Ground-state bootstrap of two coupled Kerr oscillators with two-photon driving

Bosonic modes a and b have, with no cut-off on the number of quanta,
  H = a†²a² − 2a†a − (a†² + a²) + b†²b² − 2b†b − (b†² + b²) + 0.25(a†b† + ab) − 0.25(a†b†a + a†ab).
Bound its lowest eigenvalue E₀ on both sides.

Bounds, including derived ones, are rounded outwards (lower ones down, upper ones up). Widths and growth factors come from the printed numbers, and keep two significant digits.

Means are taken in a ground state, averaged over complex conjugation, so they are real. The equations of motion are
  [a, H] = 2a†a² − 0.25b†a − 0.25ab − 2a† − 2a + 0.25b†
  [b, H] = 2b†b² − 0.25a†a + 0.25a† − 2b† − 2b
Stationarity, ⟨[O, H]⟩ = 0, gives
  O = a: 2⟨a†a²⟩ − 0.25⟨ab⟩ − 0.25⟨b†a⟩ − 4⟨a⟩ + 0.25⟨b⟩ = 0
  O = b: 2⟨b†b²⟩ − 0.25⟨a†a⟩ + 0.25⟨a⟩ − 4⟨b⟩ = 0
  O = a²: 4⟨a†a³⟩ − 0.5⟨a²b⟩ − 0.5⟨b†a²⟩ − 2⟨a²⟩ − 4⟨a†a⟩ + 0.5⟨b†a⟩ − 2 = 0
  O = a†b: −2⟨a†b†a²⟩ + 2⟨b†²ab⟩ − 0.25⟨a†a²⟩ + 0.25⟨b†ab⟩ + 0.25⟨b†²a⟩ + 0.25⟨a²⟩ − 0.25⟨b²⟩ = 0
  O = ab: 2⟨a†a²b⟩ + 2⟨b†ab²⟩ − 0.25⟨a†a²⟩ − 0.25⟨ab²⟩ − 0.25⟨b†ab⟩ + 0.25⟨a†a⟩ − 4⟨ab⟩ − 4⟨b†a⟩ + 0.25⟨b†b⟩ − 0.25⟨a⟩ + 0.25 = 0
No operator lowers the ground energy, so ⟨O†[H, O]⟩ ≥ 0:
  O = a: −2⟨a†²a²⟩ + 0.5⟨a†ab⟩ + 2⟨a²⟩ + 2⟨a†a⟩ − 0.25⟨ab⟩ ≥ 0
  O = a†: 2⟨a†²a²⟩ − 0.5⟨a†ab⟩ − 2⟨a²⟩ + 2⟨a†a⟩ + 0.25⟨ab⟩ − 0.5⟨b⟩ − 2 ≥ 0
  O = b: −2⟨b†²b²⟩ + 0.25⟨a†ab⟩ − 0.25⟨ab⟩ + 2⟨b²⟩ + 2⟨b†b⟩ ≥ 0
  O = b†: 2⟨b†²b²⟩ − 0.25⟨a†ab⟩ + 0.25⟨ab⟩ − 2⟨b²⟩ + 2⟨b†b⟩ − 2 ≥ 0
  O = a†a: 4⟨a²⟩ − 0.25⟨ab⟩ ≥ 0
  O = a†b: 2⟨a†²b†a²b⟩ − 2⟨a†b†²ab²⟩ + 0.25⟨a†²a²b⟩ − 0.5⟨a†b†ab²⟩ − 0.25⟨a†a²b⟩ − 2⟨b†a²b⟩ + 2⟨a†ab²⟩ + 4⟨a†b†ab⟩ + 0.25⟨b†ab²⟩ − 2⟨b†²b²⟩ + 0.5⟨a†ab⟩ − 0.5⟨b†b²⟩ − 0.5⟨ab⟩ + 2⟨b²⟩ ≥ 0

By themselves, squares O†O with O above degree 2 add nothing, since their leading terms can't cancel. They count in the rows that impose both ⟨O†O⟩ ≥ 0 and ⟨O†[H, O]⟩ ≥ 0. The table has the least and greatest ⟨H⟩ that the constraints allow, for all O up to a degree, from exactly checked semidefinite duals. The width between them is relative to 0.739, the best upper bound's gain over the best coherent state, whose energy is about −10.756.

constraints | free moments | lower | upper | width | seconds
squares only | 37 | −11.592 | none | — | 0.05
both, degree 2 | 52 | −11.581 | −3.036 | 12 | 0.1
both, degree 3 | 121 | −11.49504 | −6.347 | 7.0 | 2
both, degree 4 | 229 | −11.49483141 | −8.156 | 4.5 | 25

A trial state with 30 oscillator states a mode gives E₀ ≤ −11.49483126. With constraints left out at degree 3, each bound's distance from the opposite end of the best interval, [−11.49483141, −11.49483126], grows by the factor in brackets:

restriction | lower | upper
O above degree 2 only annihilates | −11.518 (×110) | −4.348 (×1.4)
O above degree 2 has at most one creation operator | −11.510 (×73) | −5.665 (×1.1)
no O above degree 2 mixes modes | −11.4968 (×9.4) | −6.090 (×1.0)
⟨O†[H, O]⟩ ≥ 0 only to degree 2, stationarity kept | −11.4974 (×12) | −5.904 (×1.1)
⟨O†O⟩ only to degree 2 | −11.523 (×130) | −5.505 (×1.2)

With ⟨H⟩ at most the trial state's energy, the constraints bound other means, beside uncertified values.

mean of | certified at degree 3 | an optimum with squares only
a†a | [2.7138, 2.7158] | 2.72
b†b | [2.5233, 2.5244] | 2.53
a†²a² | [6.2133, 6.2227] | 6.08
a† + a | [−3.2387, −3.2321] | −3.01
a†² + a² | [4.7388, 4.7433] | 4.71
a†b + b†a | [−5.0360, −5.0260] | −4.77
a†b† + ab | [−5.1694, −5.1597] | −4.90
a†b†ab | [6.9779, 6.9837] | 7.00

The best coherent state, rounded to a = −1.6 and b = 1.5, gives E₀ ≤ −10.743. The ratio ⟨a†²a²⟩/⟨a†a⟩² is in [0.8424, 0.8450], so the number distribution is narrower than Poisson's. The variance of a + a† is in [0.677, 0.729], below the vacuum's 1. The covariance of a†a and b†b is positive, in [0.122, 0.136].